The second G level of three bosons on a centre of charge 4, by projecting the repulsion

Three identical spinless bosons of unit mass and charge −1 move around a fixed charge Z = 4. In the continuum and in atomic units, H = Σᵢ(pᵢ²/2 − 4/rᵢ) + Σᵢ<ⱼ 1/rᵢⱼ. The sector G has L = 4 and even parity, with multiplets at E₁ ≤ E₂ ≤ …. Enclose E₂.

Bounds and ranges are rounded outwards (lower ends down, upper ends up), with levels without repulsion and the blocks' levels rounded down. The shares kept and each step's gap come from the printed numbers.

Without repulsion the orbitals lie at −8/n², and G begins with 1s²5g at −16.32; 1s²6g at −16.223; 1s²7g at −16.164. So E₂ ≥ −16.223. As Z → ∞ the second level becomes 1s²6g. The hydrogenic Slater integrals of 1s²6g, in units of Z, are F⁰ = 5/8 for 1s²; F⁰ = 0.02778, G⁴ = 1.071×10⁻⁷ for 1s6g.

For a projector P on pair functions, Cauchy–Schwarz gives 1/r₁₂ ≥ P(P r₁₂ P)⁻¹P (Bazley). With a single function this replaces ⟨1/r₁₂⟩ by 1/⟨r₁₂⟩. At Z = 4 the three pairs of 1s²6g G are:
pair | number | ⟨1/r₁₂⟩ | ⟨r₁₂⟩ | share kept
1s² S | 1 | F⁰ = 2.500 | 0.5469 | 73%
1s6g G | 2 | F⁰ + G⁴/9 = 0.1111 | 11.01 | 82%
Summed over pairs, that keeps 2.01 of a repulsion of 2.72.

Let P cover all pairs from 1s, 5g–6g, so that a boson outside this set feels no repulsion. Lower all omitted orbitals of each l to the first of them, written for instance ≥7g (Fox). This comparison Hamiltonian splits into blocks. The inner block, with all three in the set, has 19 states, starting at −14.248 and −14.143. The others have infinitely degenerate levels. Here are the lowest few, one for each symmetry of the core, which is named by its largest component:
1s² S + ≥7g: −14.172 − 8/49 ≥ −14.336
1s + ≥2p, ≥4f: −8.000 − 8/4 − 8/16 ≥ −10.500
The first undercuts −14.143, so E₂ ≥ −14.336.

Next we add hydrogenic shells or compact orbitals r^(l+j) exp(−8r), j = 0, 1, …, whose one-boson levels are also replaced by lower bounds. Compact (1,1) means one s and one p in all. At each step E₂ lies above the lesser of the two block columns, and below full CI in the same orbitals, all verified in interval arithmetic. Gaps are relative to 2.513, the best CI energy's rise above −16.223, and times leave out the integrals and the other moves.
step | added | states | inner block's second level | lowest other block | CI | gap | seconds | other moves tried, and their gaps
1 | 1s, 5g–6g | 19 | −14.143 | S + ≥7g at −14.336 | −13.426 | 36% | 0.05 | –
2 | compact (1,1) | 30 | −13.834 | S + ≥7g at −14.027 | −13.489 | 21% | 0.02 | 7g–8g: 29%
3 | 7g–8g | 144 | −13.918 | S + ≥9g at −13.962 | −13.617 | 14% | 0.04 | compact (2,2,1): 14%
4 | compact (2,2,1) | 259 | −13.796 | S + ≥9g at −13.840 | −13.681 | 6.3% | 0.08 | 9g–10g: 12%
5 | compact (3,3,2,1) | 526 | −13.759 | S + ≥9g at −13.803 | −13.702 | 4.0% | 0.1 | 9g–10g: 5.0%
6 | 9g–10g | 1024 | −13.759 | S + ≥11g at −13.771 | −13.703 | 2.7% | 0.2 | compact (5,4,3,2): 3.2%
7 | compact (5,4,3,2) | 1770 | −13.745 | S + ≥11g at −13.757 | −13.709 | 1.9% | 0.4 | 11g: 2.2%
8 | compact (7,6,5,4,3) | 6623 | −13.735 | S + ≥11g at −13.746 | −13.710 | 1.4% | 1.3 | 11g: 1.4%
9 | 11g | 7687 | −13.735 | S + ≥12g at −13.735 | −13.710 | 0.99% | 1.2 | –
10 | 12g | 8875 | −13.735 | S + ≥13g at −13.727 | −13.710 | 0.99% | 1.1 | –
Step 3 moves the limiting block's ≥7g to ≥9g, worth 8(1/49 − 1/81) = 0.0645, and the bound, now set by S + ≥9g, gains 0.065. Step 6 moves the limiting block's ≥9g to ≥11g, worth 8(1/81 − 1/121) = 0.0326, and the bound, now set by S + ≥11g, gains 0.032. Thus −13.735 ≤ E₂ ≤ −13.710, from step 10.

These diagnostics are uncertified, and use unrounded values. The last CI state's repulsion of 2.30 comes mainly from the pair symmetries below. The fourth column is the share that the projection misses in each step's own CI state. The last is how far the second inner level, whichever state that then is, falls if this symmetry's repulsion is dropped.
symmetry | pairs | repulsion | missed at steps 1–10 | fall
S | 1.00 | 2.19 | 27%, 6.4%, 6.4%, 2.8%, 2.0%, 2.0%, 1.5%, 1.0%, 1.0%, 1.0% | 2.32
G | 2.00 | 0.111 | 13%, 13%, 0.28%, 0.28%, 0.29%, 0.056%, 0.058%, 0.058%, 0.058%, 0.058% | 0.166
In all 0.023 is missed, 99.7% of it in S pairs, against a last gap of 0.025. Traces aside, the CI state (in brackets, the inner block's) has 1.998 (1.998) s, 0.002 (0.002) p and 1.000 (1.000) g bosons, and in unscreened orbitals it includes 41% (41%) 1s²8g, 39% (39%) 1s²7g, 13% (13%) 1s²5g and 3.9% (3.9%) 1s²9g.

The G continuum starts at the lowest S level of two bosons, which a separate calculation puts in [−13.656, −13.655]. So E₂ is bound by 0.054 to 0.080. Step 10's other eigenvalues put E₁ in [−13.759, −13.735]. With the inner block's next level in place of its second, the best step gives only E₃ ≥ −13.727, which proves no gap above E₂.

Beyond first order, Δ = E₂ + (73/72)Z² − 0.68056Z lies in [−0.236, −0.210]. Projection and CI at other charges give:
Z = 6 (1s, 5g–9g + 25 compact): E₂ in [−32.669, −32.627], Δ in [−0.253, −0.210]
Z = 10 (1s, 5g–8g + 25 compact): E₂ in [−94.874, −94.792], Δ in [−0.291, −0.208]